A band-filling lower bound for the infinite-U Hubbard model on the square lattice at n = 1/2

Spin-½ electrons move on an infinite two-dimensional lattice, and the operators c are projected so that no site is doubly occupied. The bond vectors, in the lattice basis, are (1,0), (0,1). Each site has four bonds.

  H = −Σ_bonds t T_ij,

with T_ij = Σ_σ (c†_iσ c_jσ + h.c.) and n_i = n_i↑ + n_i↓. Here t = 1. There are n = 1/2 electrons per site, and e is the ground-state energy per site. How well does Pauli's principle for the projected operators bound e?

Bounds are rounded outwards (lower ones down, upper ones up), and a tiny safety margin can shift even round values. Gaps and percentages come from the printed numbers.

All sites are equivalent, so a ground state averaged over lattice symmetries and spin rotations has ⟨n_iσ⟩ = 1/4. The projected operators obey {c_iσ, c†_jσ} = δ_ij (1 − n_i,−σ), so a level ε of the hopping matrix holds at most 3/4 of an electron of each spin. For any μ,
  e ≥ 0.5μ + 2 avg f(ε), with f = min(0, τ) and τ = (3/4)(ε − μ),
where avg is the mean over the levels.

The band is ε = −2 cos k₁ − 2 cos k₂. Let w sum the products of t over the walks of j steps from the origin to each site. By j:
    1: 1 on (−1,0), (0,−1), (0,1), (1,0). Σw² = 4.
    2: 4 on (0,0); 2 on (−1,−1), (−1,1), (1,−1), (1,1); 1 on (−2,0), (0,−2), (0,2), (2,0). Σw² = 36.
    3: 9 on (−1,0), (0,−1), (0,1), (1,0); 3 on (−2,−1), (−2,1), (−1,−2), (−1,2), (1,−2), (1,2), (2,−1), (2,1); 1 on (−3,0), (0,−3), (0,3), (3,0). Σw² = 400.
    4: 36 on (0,0); 24 on 4 sites; 16 on 4 sites; 6 on 4 sites; 4 on 8 sites; 1 on 4 sites. Σw² = 4900.
    5: 100 on 4 sites; 50 on 8 sites; 25 on 4 sites; 10 on 8 sites; 5 on 8 sites; 1 on 4 sites. Σw² = 63504.
    6: 400 on (0,0); 300 on 4 sites; 225 on 4 sites; 120 on 4 sites; 90 on 8 sites; 36 on 4 sites; 20 on 4 sites; 15 on 8 sites; 6 on 8 sites; 1 on 4 sites. Σw² = 853776.
The moment M_j = avg ε^j is (−1)^j w at the start, and M_2j = Σw². So M_2 = 4, M_4 = 36, M_6 = 400 and M_8 = 4900, and odd ones vanish.

A site's |t| add up to 4, so x = ε/4 lies in [−1, 1], and any polynomial p(x) ≤ f there gives a bound. It suffices that p ≤ 0 and p ≤ τ, which exact root isolation confirms. The mean of x^j is M_j/4^j, shown rounded where it is long.
  μ = −0.7: τ = 0.75ε + 0.525, p = −1.415x² + 1.005x − 0.179, and −0.35 + 2(−0.179 − 1.415 × 0.25) gives e ≥ −1.4155.
  μ = −1.4: τ = 0.75ε + 1.05, p = −0.355x⁴ + 0.995x³ − 0.875x² + 0.26x − 0.026, and −0.7 + 2(−0.026 − 0.875 × 0.25 − 0.355 × 0.14063) gives e ≥ −1.2894.
  μ = −1.2: τ = 0.75ε + 0.9, p = 0.877x⁶ − 1.2x⁵ − 0.88x⁴ + 2.098x³ − 1.041x² + 0.152x − 0.007, and −0.6 + 2(−0.007 − 1.041 × 0.25 − 0.88 × 0.14063 + 0.877 × 25/256) gives e ≥ −1.2108.
For the last, with each entry rounded from its exact value:
ε | τ | f | p
−4 | −2.100 | −2.100 | −2.101
−3 | −1.350 | −1.350 | −1.429
−2 | −0.600 | −0.600 | −0.609
−1 | 0.150 | 0 | −0.145
0 | 0.900 | 0 | −0.007
1 | 1.650 | 0 | −0.006
2 | 2.400 | 0 | −0.008
3 | 3.150 | 0 | −0.001
4 | 3.900 | 0 | −0.001

Upper bounds come from trial states. Uncorrelated sites, filled at random, have energy 0. A Fermi sea with one fixed spin direction on each site (a net spin of 0.25 per site) gives e ≤ −0.8105. Separate strips holding 7/8 of the bonds, in matrix-product states of bond dimension 120, give e ≤ −0.8389. A gap is the distance from a lower bound to −0.8389, relative to the energy 0.8389 gained over the uncorrelated sites.

Higher degrees use longer walks:
highest degree allowed | μ | lower bound | gap | seconds
2 | −0.7 | −1.4155 | 69% | 0.1
4 | −1.4 | −1.2894 | 54% | <0.1
6 | −1.2 | −1.2108 | 44% | <0.1
8 | −0.99 | −1.1720 | 40% | 0.1
12 | −0.87 | −1.1490 | 37% | 0.2
16 | −0.83 | −1.1409 | 36% | 0.2
24 | −0.85 | −1.1330 | 35% | 0.4

Without the projection, the degree-24 bound on the free band is −1.3207, a gap of 57%. The table's last row closes 39% of that.

Anderson's bound instead spreads one cell of H − μN over equivalent terms of an operator h on the sites 01 02 10 11 12 21, numbered from 1, and takes its lowest level over all particle numbers. Sites are named by position, so 10 is the site at (1,0). The best weights, at μ = 0.06, round to
  h = −0.23(T_12 + T_25)/2 − 0.95(T_14 + T_45)/2 − 0.82(T_34 + T_46)/2 − 0.05(n_1 + n_5)/2 + 0.05 n_2 − 0.04(n_3 + n_6)/2 − 0.02 n_4.
With 0, 1, 2, … electrons the lowest levels are about 0.00, −0.92, −1.184, −1.184, −1.13, −0.94, −0.06. The proved minimum gives e ≥ −1.1845 + 0.06 × 0.5 = −1.1545.
Below, n varies, and new upper bounds are from mean-field states.
n | no projection | degree 24 | cluster | upper bound
1/8 | −0.4547 | −0.4517 | −0.5001 | −0.4080
1/4 | −0.8205 | −0.7964 | −0.8889 | −0.6563
1/2 | −1.3207 | −1.1330 | −1.1545 | −0.8389
3/4 | −1.5699 | −0.9970 | −0.8562 | −0.6563
7/8 | −1.6222 | −0.6941 | −0.5001 | −0.4080
The cluster beats the degree-24 bound at n = 3/4 and 7/8.

Result: −1.1330 ≤ e ≤ −0.8389, a gap of 35%. The lower bound comes from band filling at degree 24, by a separate certificate that is not shown. The best mean-field energy found, −0.8105, is too high by 0.0284 to 0.3225.